Klein–Gordon levels of a spinless particle in the Yukawa potential, from both sides

In the continuum in three dimensions (ħ = c = 1, unit mass), (E − V)²ψ = (1 − ∇²)ψ with V = −0.2e^(−0.02r)/r. The less singular solution is taken at r = 0. Bound the lowest positive E for ℓ = 0 and ℓ = 1. Errors are relative to the binding energy 1 − E.

Bounds are rounded outwards (lower ones down, upper ones up). Errors come from the printed numbers.

In each sector, and for any φ(r), completing a square gives 1 − ∇² ≥ M = 1 + φ′ + (2ℓ + 2)φ/r − φ². A solution needs (E − V)² ≥ M somewhere, and V ≤ 0, so E ≥ inf L with L = V + √M. From above, a trial energy E < 1 is at or above the level once ⟨(E − V)²⟩ ≥ 1 + ⟨p²⟩ in some state, so any reduced radial function u gives E ≤ ⟨V⟩ + √(1 + ⟨p²⟩ − ⟨V²⟩ + ⟨V⟩²). From a simple start, and with coefficients from convex optimization, each step adds the term that does best and can be rounded and proved in interval arithmetic, with near ties going to the shorter formula. A few of the others, picked by rank, are compared with it, using unrounded and uncertified optima. The tables give L at a few radii, the lower bound's error, and the time to round and prove it. Errors are measured from the middle of a validated node count's interval.

Take ℓ = 0. As V ≥ −0.2/r, N = ½ + √(0.25 − 0.04) ≈ 0.958258 gives E ≥ N/√(N² + 0.04) ≥ 0.9789 (22%).
1. With φ = 0.08/r + 0.195, M = 0.0736/r² + 0.3588/r + 0.961975 and L ≥ 0.9808, tightest at r ≈ 2.1 and ∞.
2. Adding r/(20 + r) removes 86% of the error. That gain would be 96% as large with e^(−0.05r) and 46% with r e^(−0.05r). With φ = 0.0418/r + 0.207 − 0.0202r/(20 + r), M = 0.04005276/r² + 0.3966948/r + 0.957151 − 0.05891128/(20 + r) + 0.0083628r/(20 + r) + 0.0202r/(20 + r)² − 0.00040804r²/(20 + r)² and L ≥ 0.98238, tightest at r ≈ 4.0 and ∞.
3. Adding r e^(−0.05r) removes 97% of the error. That gain would be 99% as large with e^(−0.1r) and 41% with r/(1 + r²). With φ = 0.04175/r + 0.2043 − 0.0188r/(20 + r) + 0.000722r e^(−0.05r), φ′ + 2φ/r = 0.04175/r² + 0.4086/r − 0.0376(30 + r)/(20 + r)² + 0.0000361(60 − r)e^(−0.05r) and L ≥ 0.9826342, tightest at r ≈ 2.2 and 7.9.
4. Adding r/√(100 + r²) removes 55% of the error. That gain would be 40% as large with r e^(−0.5r) and 2.5% with r/(1 + r). With φ = 0.04176/r + 0.20423 − 0.0163r/(20 + r) + 0.0009r e^(−0.05r) − 0.002488r/√(100 + r²), φ′ + 2φ/r = 0.04176/r² + 0.40846/r − 0.0326(30 + r)/(20 + r)² + 0.000045(60 − r)e^(−0.05r) − 0.004976(150 + r²)/(100 + r²)^(3/2) and L ≥ 0.9826378, tightest at r ≈ 3.7 and 11.
A node count gives 0.982640720 < E < 0.982640722.
step | L(0.9) | L(3) | L(6.3) | L(11) | L(20) | error | time
1 | 0.9865 | 0.9811 | 0.9823 | 0.9830 | 0.9833 | 11% | 40 ms
2 | 0.98380 | 0.98243 | 0.98248 | 0.98280 | 0.98322 | 1.5% | 0.1 s
3 | 0.9826469 | 0.9826353 | 0.9826350 | 0.9826390 | 0.9827236 | 0.038% | 0.2 s
4 | 0.9826396 | 0.9826381 | 0.9826390 | 0.9826379 | 0.9826874 | 0.017% | 0.4 s
u = r e^(−0.21r) has ⟨p²⟩ = 0.0441, ⟨V⟩ = −9261/242000 ≈ −0.0382686 and ⟨V²⟩ = 9261/2875000 ≈ 0.0032212, so the root is about 1.0209521 and E ≤ 0.982684 (0.25%). u = r^0.96 e^(−0.203r) has ⟨p²⟩ ≈ 0.044792391, ⟨V⟩ ≈ −0.038561894 and ⟨V²⟩ ≈ 0.003423567, so the root is about 1.021203135 and E ≤ 0.98264125 (0.0030%). The Schrödinger level, near 0.98372 with its rest mass, is too high by about 6.2%.

Take ℓ = 1. As V ≥ −0.2/r, N = ½ + √(2.25 − 0.04) ≈ 1.98661 gives E ≥ N/√(N² + 0.04) ≥ 0.99497 (167%).
1. With φ = 0.5/r + 0.071, M = 1.25/r² + 0.213/r + 0.994959 and L ≥ 0.99744, tightest at r ≈ 14 and ∞.
2. Adding 1/(100 + r) removes 97% of the error. That gain would be 99% as large with e^(−0.01r). With φ = 0.0134/r + 0.0567 + 4.48/(100 + r), M = 0.04002044/r² + 0.22528044/r + 0.99678511 + 17.799936/(r(100 + r)) − 0.508032/(100 + r) − 24.5504/(100 + r)² and L ≥ 0.998098, tightest at r ≈ 19 and 170.
3. Adding 1/(50 + r) removes 98% of the error. That gain would be 99% as large with r e^(−0.02r). With φ = 0.0148/r + 0.0529 + 6.293/(100 + r) − 0.80379/(50 + r), φ′ + 4φ/r = 0.0444/r² + 0.2116/r + 6.293(400 + 3r)/(r(100 + r)²) − 0.80379(200 + 3r)/(r(50 + r)²) and L ≥ 0.99811553, tightest at r ≈ 8.7 and 25.
A node count gives 0.998115840 < E < 0.998115841.
step | L(7) | L(15) | L(25) | L(40) | L(70) | error | time
1 | 1.00029 | 0.99745 | 0.99788 | 0.99829 | 0.99842 | 36% | 40 ms
2 | 0.998224 | 0.998104 | 0.998104 | 0.998123 | 0.998129 | 0.95% | 0.1 s
3 | 0.99811605 | 0.99811581 | 0.99811553 | 0.99811593 | 0.99811565 | 0.016% | 0.2 s
u = r² e^(−0.093r) has ⟨p²⟩ = 0.008649, ⟨V⟩ ≈ −0.006181101 and ⟨V²⟩ ≈ 0.000064286, so the root is about 1.004302206 and E ≤ 0.9981212 (0.28%). u = r^1.92 e^(−0.0892r) has ⟨p²⟩ ≈ 0.00863837, ⟨V⟩ ≈ −0.00617860 and ⟨V²⟩ ≈ 0.00006572, so the root is about 1.00429618 and E ≤ 0.9981176 (0.093%).

Without the node counts, the best bounds above put the step from one of these levels to the next between 0.0154742 and 0.0154798.